Two-dimensional H at 1.5 bohr from a hard wall, in an electric field of 20: a lower bound from the local energy, built term by term

An electron moves in the xz plane at distance r from a nucleus of charge 1 fixed at the origin. An electric field of 20 is parallel to z. A hard wall confines it to z ≥ −1.5. E is the ground-state energy. In atomic units
  H = −∇²/2 + V, with V = 20z − 1/r.
A large variational calculation gives E ≈ −16.99344 (computed). The task is to prove a lower bound without a basis set.

The configurations are |z| ≤ r with z ≥ −1.5. The lowest state is unique and has no nodes, so it is a function of r and z. With Δ = ∇²,
  |∇r|² = 1, |∇z|² = 1, ∇r·∇z = z/r, Δr = 1/r, Δz = 0.

The local energy of φ = exp(−S) is
  W = Hφ/φ = V + ΔS/2 − |∇S|²/2.
For any state ψ of this form, integration by parts gives ⟨ψ|H − W|ψ⟩ = ∫|∇ψ − ψ∇φ/φ|²/2 ≥ 0, so E ≥ inf W (Barta's inequality). Here S must be finite inside the region. It may have cusps, but no kink across a line, which would add a delta function to W. W is concave in the coefficients of S, so optimizing them is a convex problem with one constraint for each configuration, and only a few constraints are active. Adding a multiple of f to S changes W at the rate Δf/2 − ∇S·∇f. It can raise the best bound by at most its coefficient times the sum of these rates, weighted by the active constraints' Lagrange multipliers. Limits are for ε → 0⁺. Where W diverges, the constraint is that its leading coefficient is not negative, and the rates are those of that coefficient. The rates use the printed coefficients. Multipliers and optimized values are only computed. The multipliers add up to 1, apart from those where W diverges, and negligible ones are left out. “Proved” means that W ≥ the bound, with its denominators cleared, was verified rigorously for all configurations by Bernstein subdivision. Proved bounds are rounded down, and the gaps and their percentages come from the bounds and E as printed.

Start with S = αr + βz + γ ln(1.5 + z), for which
  W = (α − 2)/(2r) − α²/2 + 20z − γ/(2(1.5 + z)²) − (β + γ/(1.5 + z))²/2 − αz(β + γ/(1.5 + z))/r.
With γ = −1, β = 3.2 and α = 2, E ≥ −21.2 is proved, which leaves a gap of 4.2 to the computed E.
At the optimum, the active constraints are:
  (1) r = 1/ε + 1.1, z = −1.1 (far away, at 90° to +z): W → −α²/2 − β²/2 − 5βγ/2 − 25γ²/8 − 25γ/8 − 22, multiplier 0.83
  (2) r = 1.26, z = −1.26 (along −z): multiplier 0.17
  (3) r = 1.5, z = ε − 1.5 (at the wall, along −z): ε²W → −γ²/2 − γ/2, multiplier 6.5
  (4) r = ε, z = 0 (at the origin, at 90° to +z): εW → α/2 − 1, multiplier 4.2
Constraint (1) lies on r = 1/ε − z, where
  W → −α²/2 + 20z − γ/(2(1.5 + z)²) − (β + γ/(1.5 + z))²/2.

Each new term comes from a scan of simple ones, with constants sized from the variational wave function. Every candidate in turn is added, with all the coefficients roughly optimized, and one is picked by how much of the gap it closes, with a penalty for a long Δf. The other candidates shown are sampled afterwards, favouring those that gain, but leaving out any that beat it or nearly tie. Pairs of the candidates shown are tried too, though some may be skipped. A pair is kept only if it looks clearly better than those tried that include the term picked and have no tiny coefficient. The search also tries dropping a term that it added earlier, or changing any constant in it. These tries are reported only when they are adopted.

Round 1. About 35 candidates are tried for a term δf, including these:
  f = z², Δf = 2. It makes ε²W → −2δ² at r = 1/ε, z = 1/ε, so δ = 0.
  f = ln(1 + r − z), Δf = 1/(r(1 + r − z)) − 2/(1 + r − z)² + 2z/(r(1 + r − z)²).
  f = z³/r², Δf = 6z/r² − 8z³/r⁴.
  f = z²/(0.5 + r), Δf = 2/(0.5 + r) − 5z²/(r(0.5 + r)²) + 2z²/(0.5 + r)³.
  f = ln(2.5 + z), Δf = −1/(2.5 + z)².
  f = ln(0.5 + r), Δf = 2/(r(1 + 2r)²).
One more from the sample is left out, because its weighted sum of rates is unreliable.
With all the coefficients optimized again:
  f | rates at (1), (2), (3), (4) | weighted sum | best δ | bound
  ln(1 + r − z) | 0, −1.7, 0, 0.5 | 1.8 | 1.5 | −19.8
  z³/r² | 0, 3.8, 0, 0 | 0.65 | no gain (meaning under about 1% of what is left to gain)
  z²/(0.5 + r) | 0, −2.9, 0, 0 | −0.49 | −0.34 | −21.0
  ln(2.5 + z) | −0.76, 2.1, 0, 0 | −0.27 | −4.3 | −20.4
  ln(0.5 + r) | 0, −1.6, 0, 1 | 3.9 | 0.69 | −19.6
Keep ln(0.5 + r), so that S = αr + βz + γ ln(1.5 + z) + δ ln(0.5 + r).
With δ = 0.7, γ = −1, β = 3.4 and α = 0.6, E ≥ −19.6 is proved, which leaves a gap of 2.6.
At the optimum, the active constraints are:
  (1) r = 1.8, z = −1.12 (at 128° to +z): multiplier 0.65
  (2) r = 1.15, z = −1.15 (along −z): multiplier 0.35
  (3) r = 1.5, z = ε − 1.5 (at the wall, along −z): ε²W → −γ²/2 − γ/2, multiplier 7.2
  (4) r = ε, z = 0 (at the origin, at 90° to +z): εW → α/2 + δ − 1, multiplier 0.16
Constraint (2) lies on r = −z, where
  W = (2 − α)/(2z) + 20z − δ/(z(1 − 2z)) − 2δ/(1 − 2z)² − γ/(2(1.5 + z)²) − (α − β + 2δ/(1 − 2z) − γ/(1.5 + z))²/2.

Round 2. About 30 candidates are tried for a term ηf, including these:
  f = z³/(5 + r)³, Δf = 6z/(5 + r)³ − 21z³/(r(5 + r)⁴) + 12z³/(5 + r)⁵.
  f = ln(2.5 + z).
  f = z/(5 + r)², Δf = 6z/(5 + r)⁴ − 6z/(r(5 + r)³).
  f = ln(0.3 + z²), Δf = 2/(0.3 + z²) − 4z²/(0.3 + z²)².
  f = ln(1.7 + z), Δf = −1/(1.7 + z)².
With all the coefficients optimized again:
  f | rates at (1), (2), (3), (4) | weighted sum | best η | bound
  z³/(5 + r)³ | −0.011, 0.00051, 0, 0 | −0.0070 | −29 | −19.54
  ln(2.5 + z) | −0.41, 0.082, 0, 0 | −0.24 | −7.2 | −18.44
  z/(5 + r)² | −0.0031, 0.018, 0, 0 | 0.0043 | 58 | −19.43
  ln(0.3 + z²) | −0.099, −1.1, 0, 0 | −0.45 | −3.1 | −18.41
  ln(1.7 + z) | −1.8, −0.78, 0, 0 | −1.4 | −1.7 | −17.98
Keep ln(1.7 + z), so that S = αr + βz + γ ln(1.5 + z) + δ ln(0.5 + r) + η ln(1.7 + z).
With η = −1.7, δ = 1.1, γ = −0.78, β = 5.4 and α = 0.03, E ≥ −18.04 is proved, which leaves a gap of 1.0.
The search went further, but those steps are left out, as each gained little or was not proved.

In all, S = 0.03r + 5.4z − 0.78 ln(1.5 + z) + 1.1 ln(0.5 + r) − 1.7 ln(1.7 + z)
gives E ≥ −18.04. The gap is 25% of the first one.